Inner projections for two particles in a three-dimensional trap, with inverse-quartic repulsion

Two particles in ℝ³ have H = ½(p₁² + p₂² + r₁² + r₂²) + V in oscillator units, with V = 200/r⁴ at distance r. E is the lowest level with relative angular momentum 4 (as for bosons) and an unexcited centre of mass.

Bounds are rounded outwards (lower ones down, upper ones up). Gaps come from the printed numbers.

Write the state as f(r) times the free r⁴ exp(−r²/4). On f, H = 7 + K + V, and means ⟨…⟩ have the weight r¹⁰ exp(−r²/2). Here Krᵏ = k rᵏ − k(k + 9) rᵏ⁻², so Kr = −10/r + r and Kr² = −22 + 2r². Its levels are 0, 2, 4, … ⟨Krᵏ⟩ = 0 and ⟨r⟩ = μ = (256/63)√(2/π) ≈ 3.242198 give ⟨r⁻¹⟩ = (1/10)μ, ⟨r²⟩ = 11, ⟨r³⟩ = 12μ, ⟨r⁴⟩ = 143, ⟨r⁵⟩ = 168μ, ⟨r⁶⟩ = 2145, ⟨r⁷⟩ = 2688μ and ⟨r⁸⟩ = 36465.

Schwarz's inequality gives V ≥ |g⟩⟨g|/⟨g²/V⟩ for any g. Choosing g = (K − ε)f makes this weaker repulsion solvable: it lifts as many of K's levels above ε as the quadratic form G = ⟨fg⟩ + ⟨g²/V⟩ has negative directions. Try f = 1, with Kf = 0 and 1/V = r⁴/200:
⟨r⁴f²⟩ = ⟨r⁴⟩ = 143.
So G = (143/200)ε² − ε, negative from 0 to 1.399. Hence E − 7 ≥ 1.398.

At ε = 1.605, one level must be lifted:
f = 1 + 0.22r − 0.45r²
g = −2.2/r + 8.295 − 0.1331r − 0.17775r²
⟨fg⟩ ≈ ⟨−2.2/r + 7.811 + 2.6818r − 3.939782r² + 0.02079r³ + 0.0799875r⁴⟩ ≈ −15.2979
⟨g²/V⟩ ≈ ⟨0.0242r² − 0.18249r³ + 0.3469633r⁴ − 0.007130145r⁵ − 0.01465578r⁶ + 0.0002365853r⁷ + 0.0001579753r⁸⟩ ≈ 15.2840.
G ≈ −0.0139 < 0, so E − 7 ≥ 1.605. Bazley's projection on 1, 2, 4, 8 and 16 of K's eigenfunctions gives 1.398, 1.6057, 1.6070, 1.60943 and 1.60955140.

Building f from the first n of 1, r, r², …, with Rayleigh–Ritz in the same, encloses E − 7. Gaps are relative to V's shift of this level, about 1.61.
n | lower | upper | gap | time
2 | 1.55 | 1.69 | 8.7% | 8 ms
3 | 1.6059 | 1.6112 | 0.33% | 10 ms
4 | 1.60931 | 1.60967 | 0.022% | 10 ms
6 | 1.609513 | 1.609586 | 0.0045% | 20 ms
8 | 1.6095489 | 1.6095530 | 0.00025% | 30 ms
12 | 1.60955197 | 1.60955209 | 7.5×10⁻⁶% | 60 ms
16 | 1.6095520694 | 1.6095520734 | 2.5×10⁻⁷% | 0.11 s
So 8.6095520694 ≤ E ≤ 8.6095520734.